Lattice gas on the hcp lattice, with a hard core, V₄ and V₄′

The infinite hcp lattice consists of the integer points (x, y, z) with x − y ≡ 0 mod 3 for even z and x − y ≡ 1 mod 3 for odd z, with metric R² = x² + xy + y² + 2z². Each site has an occupation n = 0 or 1, and H = Σ V nᵢnⱼ, counting each pair once, with couplings labelled by symmetry class. No two particles may form a pair of class 1, 1′, 2 or 3.

class | R² | example | pairs per site
1 | 3 | (0,0,0) to (1,1,0), Δz = 0 | 3
1′ | 3 | (0,0,0) to (1,0,1), Δz = ±1 | 3
2 | 6 | (0,0,0) to (0,2,1) | 3
3 | 8 | (0,0,0) to (0,0,2) | 1
4 | 9 | (0,0,0) to (2,1,1), Δz = ±1 | 6
4′ | 9 | (0,0,0) to (3,0,0), Δz = 0 | 3

Bound the least energy per site E₀ at each density θ from 0 to close packing, for (V₄, V₄′) = (−3, 1).

With spatial averages θ = ⟨n⟩ and P = ⟨nᵢnⱼ⟩, the energy per site is E = 6V₄P₄ + 3V₄′P₄′. An inequality that holds in every state of a small cluster can be averaged over all the cluster's symmetry images. That makes it a linear constraint on these moments in any configuration, periodic or not. Below, a, b, c, … are the values on a cluster's sites, in order, and brackets give the classes of their pairs. Coexisting domains of two structures attain the chord between their points (θ, E). Kanamori's method proves a chord to be E₀ by writing E minus the chord as a sum of nonnegative terms.

For (−3, 1), E = −18P₄ + 3P₄′. A search of periodic cells suggests these structures, with moments (θ, P₄, P₄′):
I: the empty lattice; (0, 0, 0); E = 0
II: particles only where 5x + y − 3z ≡ 0, 14 mod 24 (16-site cell, space group C2/c); (1/8, 1/24, 0); E = −3/4
III: particles only where 2x − z ≡ 0 mod 7 (14-site cell, space group C2/c); (1/7, 1/42, 1/21); E = −2/7
IV: particles only where 2x − z ≡ 1 mod 6 (6-site cell, space group R32); (1/6, 0, 1/6); E = 1/2

On the 11-site cluster a (1,0,−1), b (0,2,−1), c (2,−1,0), d (3,0,0), e (−2,1,0), f (1,1,0), g (2,2,0), k (0,3,0), l (1,0,1), m (2,1,1), o (0,2,1), add these lines, whose means follow the arrows:
  2e + a + b → 4θ
  −(ag + ak + bc + bd) − 2(ae + be + el + eo) → −12P₄
  −2ef → −2P₄′
  ao + bl − (am + bm) → 0, in a further class 5, with R² = 11
Over 52 allowed states the least sum is 0, so L₁ = 2θ − 6P₄ − P₄′ ≥ 0.
Chord I–II is exact, as E + 6θ = 3L₁ + 6P₄′ ≥ 0.
On the 12-site cluster a (2,−1,0), b (0,0,0), c (−2,1,0), d (1,1,0), e (−1,2,0), f (0,3,0), g (1,0,1), k (−1,1,1), l (0,2,1), m (0,0,2), o (1,1,2), p (−1,2,2), add:
  a + c + f − (b + d + e + g + k + l + m + o + p) → −6θ
  −(ak + al + cg + cl + fg + fk) → −6P₄
  bo + bp + dm + dp + em + eo − (am + ao + cm + cp + fo + fp) → 0, in class 5
Over 62 allowed states the least sum is −1, so L₂ = 1 − 6θ − 6P₄ ≥ 0.
On a cluster of 22 sites, optimized weights (not listed), checked on all 590 allowed states, give L₃ = 10 − 66θ − 42P₄ + 9P₄′ ≥ 0.
Chord II–III is exact, as E − (26θ − 4) = (2/3)L₂ + (1/3)L₃ ≥ 0.
On a (2,−1,0), b (0,0,0), c (1,1,0), d (−1,2,0), e (0,−1,1), f (1,0,1), g (−1,1,1), k (2,1,1), l (0,2,1), m (2,−1,2), o (0,0,2), p (1,1,2), r (−1,2,2), add:
  −(b + c + e + k + o + p) − 2(d + f + g + l + r) → −16θ
  de + dk + er + kr → 4P₄
  ad + el + gk + mr → 4P₄′
  br + cr + do + dp − (ao + ap + bm + cm) → 0, in class 5
Over 53 allowed states the least sum is −2, so L₄ = 1 − 8θ + 2P₄ + 2P₄′ ≥ 0.
Chord III–IV is exact, as E − (33θ − 5) = (7/2)L₂ + (3/2)L₄ ≥ 0.
Also 1/6 − θ = (1/6)L₂ + P₄, so IV is close-packed.

So at chemical potential μ the ground state has θ = 1/8 for −6 < μ < 26 and θ = 1/7 for 26 < μ < 33. A linear program at fixed θ also bounds E₀, starting from the range that the one-site moment leaves each term alone (Fréchet's inequalities). The table gives its bound at the θ of II, III and IV as larger clusters are admitted, and the worst gap there, relative to |E| = 3/4 of II.

θ | 1/8 | 1/7 | 1/6 | gap
each term alone (Fréchet) | −9/4 | −18/7 | −3 | 467%
plus L on ≤ 11 sites | −3/4 | −6/7 | −1 | 200%
plus L on ≤ 12 sites | −3/4 | −3/7 | 0 | 67%
plus L on ≤ 13 sites | −3/4 | −2/7 | 1/2 | 0
plus L on ≤ 22 sites | −3/4 | −2/7 | 1/2 | 0

The searches whose results were kept took 0.8 s, with candidate clusters and inequalities already listed.